Slowest relaxation of a stirred mixture of 3 species

N particles react by
2A ⇌ A + B, k = 1 forward, 1 back
A + C ⇌ 2C, k = 1 forward, 1 back
2B ⇌ B + C, k = 1 forward, 1 back
2B ⇌ 2C, k = 1 forward, 1 back
B + C ⇌ 2C, k = 1 forward, 1 back
at rates k·nn′/N, or k·n(n − 1)/N for like reactants. Bound the master equation's least nonzero decay rate Δ, over all compositions, as N → ∞.

All bounds are rounded outwards (lower ones down, upper ones up). The percentage width comes from the printed bounds.

Write dp/dt = −Hp/N. Detailed balance holds at A:B:C = 1:1:1, so H is similar to a sum of positive terms hᵢⱼ, one for each pair of particles. Two particles: H = [[2,−1], [−2,1]] on AA,AB; H = [[1,0,0,−2], [0,4,−1,−2], [0,−2,2,−2], [−1,−2,−1,6]] on AC,BB,BC,CC. So a pair term has norm at most 7.519.

Upper bounds. The fractions obey a′ = −a² + ab − ac + c², b′ = a² − ab − 3b² + 3c², c′ = ac + 3b² − 4c². Near an equilibrium, linear observables are eigenfunctions up to an error of order 1/√N, so each nonzero eigenvalue x of the linearized dynamics is at least Δ. Its matrix is minus the Jacobian. For example, by composition A:B:C,
1:1:1 has [[2,−1,−1], [−1,7,−6], [−1,−6,7]]/3, x(x − 1)(3x − 13) = 0, so Δ ≤ 1.

Lower bounds. H² sums products of pair terms that coincide (≥ 0), share one particle (T) or are disjoint (R ≥ 0). If T + tR ≥ κH for n particles and some fixed t, averaging over the n-subsets of N particles gives T + tR(n − 3)/(N − 3) ≥ κH(N − 2)/(n − 2). For large N the left side is at most H², so Δ ≥ κ/(n − 2). For n = 3, κ is the least generalized eigenvalue away from the zero mode. On the class of connected states on which H acts:
AAA,AAB,AAC,ABB,ABC,ACC,BBB,BBC,BCC,CCC: H = [[6,−2,0,0,0,0,0,0,0,0], [−6,4,0,−2,0,0,0,0,0,0], [0,0,4,0,−1,−2,0,0,0,0], [0,−2,0,6,−1,−2,0,0,0,0], [0,0,−2,−2,4,−2,0,0,−2,0], [0,0,−2,−2,−1,8,0,0,0,−6], [0,0,0,0,0,0,12,−2,−2,0], [0,0,0,0,0,0,−6,8,−4,−6], [0,0,0,0,−1,0,−6,−4,10,−6], [0,0,0,0,0,−2,0,−2,−2,18]], T = [[30,−14,0,4,0,0,0,0,0,0], [−42,20,0,−14,2,4,0,0,0,0], [0,0,10,2,−5,−8,0,0,2,12], [12,−14,2,18,−4,−8,0,0,2,12], [0,4,−10,−8,10,−4,0,4,−14,24], [0,4,−8,−8,−2,36,0,8,10,−114], [0,0,0,0,0,0,102,−24,−18,24], [0,0,0,0,2,8,−72,66,−28,−78], [0,0,2,2,−7,10,−54,−28,82,−108], [0,0,4,4,4,−38,24,−26,−36,228]], κ = −2.900
That proves nothing.

Lower bounds on Δ as n grows. Knabe's version uses only the n-particle gap ε and the pair term's norm, and the other columns are κ/(n − 2):
n | largest matrix | gap ε of H ≥ | Knabe (ε − 7.519)/(n − 2) | t = 0 | t = 1 | t = 100 | seconds
3 | 10 | 0.9773 | none | fails (≈ −2.9) | fails (≈ −2.9) | fails (≈ −2.9) | 0.01
4 | 15 | 2.046 | none | fails (≈ −1.5) | fails (≈ −0.96) | 0.360 | 0.02
5 | 21 | 3.146 | none | fails (≈ −0.86) | fails (≈ −0.24) | 0.953 | 0.02
7 | 36 | 5.257 | none | fails (≈ −0.25) | 0.360 | 0.982 | 0.03
10 | 66 | 8.308 | 0.0986 | 0.131 | 0.642 | 0.9908 | 0.04
15 | 136 | 13.33 | 0.447 | 0.400 | 0.789 | 0.9948 | 0.1
25 | 351 | 23.35 | 0.688 | 0.600 | 0.883 | 0.9972 | 0.7

So 0.9972 ≤ Δ ≤ 1, a width of 0.28% of the upper bound. A worst state (uncertified) at n = 25, t = 100 has mean composition 34:33:33%, against 33:33:33% (100% in all before rounding) for the best equilibrium above.